Sharing the field among bonds: the XYZ model in a field on a triangle with a tail

Each site has a spin ½ with Pauli matrices X, Y, Z, and a string is a product of these. Enclose the lowest eigenvalue E₀ of
  (a) H = −5X₁X₂ − 2X₁X₃ − 2Y₁Y₃ − 2X₂X₃ − 2Y₂Y₃ − 2X₃X₄ − 4Z₁ − 4Z₂ − Z₃ − 8Z₄
  (b) H = −2X₁X₂ − Y₁Y₂ − Z₁Z₂ − 3X₁X₃ − Y₁Y₃ − Z₁Z₃ − 3X₂X₃ − Y₂Y₃ − Z₂Z₃ − 3X₃X₄ − Y₃Y₄ + 2Z₃Z₄ − 3Z₁ − 3Z₂ − 4Z₃ − Z₄
  (c) H = −4X₁X₂ − 4X₁X₃ − Y₁Y₃ − 4X₂X₃ − Y₂Y₃ − 2X₃X₄ − Y₃Y₄ − Z₁ − Z₂ − 3Z₃ − 6Z₄

Bounds are rounded outwards (lower ones down, upper ones up). Percentages come from the rounded numbers as printed.

(a) Giving each term its own lowest eigenvalue, E₀ ≥ −32. On one bond, ZZ = q = ±1 is conserved, so YY = −qXX and the second Z is q times the first. That leaves two anticommuting strings, so xXX + yYY + zZZ with fields −b and −b′ has the lowest level qz − √((x − qy)² + (b + qb′)²), listed below for q = 1 and then −1. Each site's field may be divided among its bonds so as to raise the total. Split H into the left sides of
  −5X₁X₂ − (3/2)Z₁ − (3/2)Z₂ ≥ min(−√(5² + 3²), −√(5² + 0²)) = −√34
  −2X₁X₃ − 2Y₁Y₃ − (5/2)Z₁ − (1/2)Z₃ ≥ min(−√(0² + 3²), −√(4² + 2²)) = −2√5
  −2X₂X₃ − 2Y₂Y₃ − (5/2)Z₂ − (1/2)Z₃ ≥ −2√5
  −2X₃X₄ − 8Z₄ ≥ min(−√(2² + 8²), −√(2² + 8²)) = −2√17
So E₀ ≥ −4√5 − 2√17 − √34 ≥ −23.0215.

For an upper bound, take these blocks side by side (unnormalized, with Z = 1 on ↑):
  5|↑↑↓⟩ + 3|↑↓↑⟩ + 3|↓↑↑⟩ + |↓↓↓⟩ on sites 1, 2 and 3, with ⟨Z₁⟩ = ⟨Z₂⟩ = ⟨Y₁Y₃⟩ = ⟨Y₂Y₃⟩ = 6/11, ⟨X₃⟩ = 0, ⟨Z₃⟩ = −2/11, ⟨X₁X₂⟩ = 7/11, ⟨X₁X₃⟩ = ⟨X₂X₃⟩ = 9/11
  |↑⟩ on site 4, with ⟨X₄⟩ = 0, ⟨Z₄⟩ = 1
A term's mean is the product of its parts' means in the blocks. This gives ⟨H⟩ = −5·(7/11) − 2·(9/11) − 2·(6/11) − 2·(9/11) − 2·(6/11) − 4·(6/11) − 4·(6/11) + 2/11 − 8 = −229/11 ≤ −20.8181.

Hence −23.0215 ≤ E₀ ≤ −20.8181, a gap of 11% of the trial energy's depth below the spectrum's mean (at 0). Numerically (uncertified) E₀ ≈ −21.0386, so the lower bound has 90% of the slack.

(b) Term by term, E₀ ≥ −31. Split H into the left sides of
  −2X₁X₂ − Y₁Y₂ − Z₁Z₂ − (1/2)Z₁ − (1/2)Z₂ ≥ min(−1 − √(1² + 1²), 1 − √(3² + 0²)) = −1 − √2
  −3X₁X₃ − Y₁Y₃ − Z₁Z₃ − (5/2)Z₁ ≥ min(−1 − √(2² + (5/2)²), 1 − √(4² + (5/2)²)) = −1 − √41/2
  −3X₂X₃ − Y₂Y₃ − Z₂Z₃ − (5/2)Z₂ + (1/2)Z₃ ≥ min(−1 − √(2² + 2²), 1 − √(4² + 3²)) = −4
  −3X₃X₄ − Y₃Y₄ + 2Z₃Z₄ − (9/2)Z₃ − Z₄ ≥ min(2 − √(2² + (11/2)²), −2 − √(4² + (7/2)²)) = −2 − √113/2
So E₀ ≥ −8 − √2 − √41/2 − √113/2 ≥ −17.9309.

For an upper bound, start from the state with Z₁ = Z₂ = Z₃ = 1, Z₄ = −1. With c = cos θ and s = sin θ, U = exp(iθG/2) has U†PU = cP + i·sPG if P anticommutes with G. Apply U in turn for
  G = Y₃X₄, c₁ = 4/5, s₁ = −3/5
  G = Y₁X₃, c₂ = 40/41, s₂ = −9/41
  G = Y₂X₃, c₃ = 40/41, s₃ = −9/41
Only products of the fixed strings have nonzero means in the starting state, so ⟨X₁X₂⟩ = s₂s₃ = 81/1681, ⟨Y₁Y₂⟩ = 0, ⟨Z₁Z₂⟩ = c₂c₃ = 1600/1681, ⟨X₁X₃⟩ = −s₂ = 9/41, ⟨Y₁Y₃⟩ = c₁s₂c₃ = −288/1681, ⟨Z₁Z₃⟩ = c₁c₃ = 32/41, ⟨X₂X₃⟩ = −s₃ = 9/41, ⟨Y₂Y₃⟩ = c₁c₂s₃ = −288/1681, ⟨Z₂Z₃⟩ = c₁c₂ = 32/41, ⟨X₃X₄⟩ = −s₁ = 3/5, ⟨Y₃Y₄⟩ = −s₁c₂c₃ = 960/1681, ⟨Z₃Z₄⟩ = −c₂c₃ = −1600/1681, ⟨Z₁⟩ = c₂ = 40/41, ⟨Z₂⟩ = c₃ = 40/41, ⟨Z₃⟩ = c₁c₂c₃ = 1280/1681, ⟨Z₄⟩ = −c₁ = −4/5. This gives ⟨H⟩ = −2·(81/1681) − 1600/1681 − 3·(9/41) + 288/1681 − 32/41 − 3·(9/41) + 288/1681 − 32/41 − 3·(3/5) − 960/1681 + 2·(−1600/1681) − 3·(40/41) − 3·(40/41) − 4·(1280/1681) + 4/5 ≤ −15.9577.

Hence −17.9309 ≤ E₀ ≤ −15.9577, a gap of 12% of the trial energy's depth below the spectrum's mean (at 0). Numerically E₀ ≈ −16.4871, so the lower bound has 73% of the slack.

(c) Term by term, E₀ ≥ −28. Split H into the left sides of
  −4X₁X₂ ≥ min(−√(4² + 0²), −√(4² + 0²)) = −4
  −4X₁X₃ − Y₁Y₃ − Z₁ − Z₃ ≥ min(−√(3² + 2²), −√(5² + 0²)) = −5
  −4X₂X₃ − Y₂Y₃ − Z₂ − (3/2)Z₃ ≥ min(−√(3² + (5/2)²), −√(5² + (1/2)²)) = −√101/2
  −2X₃X₄ − Y₃Y₄ − (1/2)Z₃ − 6Z₄ ≥ min(−√(1² + (13/2)²), −√(3² + (11/2)²)) = −√173/2
So E₀ ≥ −9 − √101/2 − √173/2 ≥ −20.6015.

For an upper bound, take these blocks side by side:
  5|↑↑↑⟩ − 5|↑↑↓⟩ − 6|↑↓↑⟩ + 3|↑↓↓⟩ − 6|↓↑↑⟩ + 3|↓↑↓⟩ + 4|↓↓↑⟩ − 3|↓↓↓⟩ on sites 1, 2 and 3, with ⟨Z₁⟩ = ⟨Z₂⟩ = 5/33, ⟨X₃⟩ = −146/165, ⟨Y₃⟩ = 0, ⟨Z₃⟩ = 61/165, ⟨X₁X₂⟩ = 32/33, ⟨X₁X₃⟩ = ⟨X₂X₃⟩ = 10/11, ⟨Y₁Y₃⟩ = ⟨Y₂Y₃⟩ = 6/55
  6|↑⟩ − |↓⟩ on site 4, with ⟨X₄⟩ = −12/37, ⟨Y₄⟩ = 0, ⟨Z₄⟩ = 35/37
This gives ⟨H⟩ = −4·(32/33) − 4·(10/11) − 6/55 − 4·(10/11) − 6/55 − 2·(−146/165)·(−12/37) − 5/33 − 5/33 − 3·(61/165) − 6·(35/37) ≤ −19.0314.

Hence −20.6015 ≤ E₀ ≤ −19.0314, a gap of 8.3% of the trial energy's depth below the spectrum's mean (at 0). Numerically E₀ ≈ −19.2238, so the lower bound has 88% of the slack.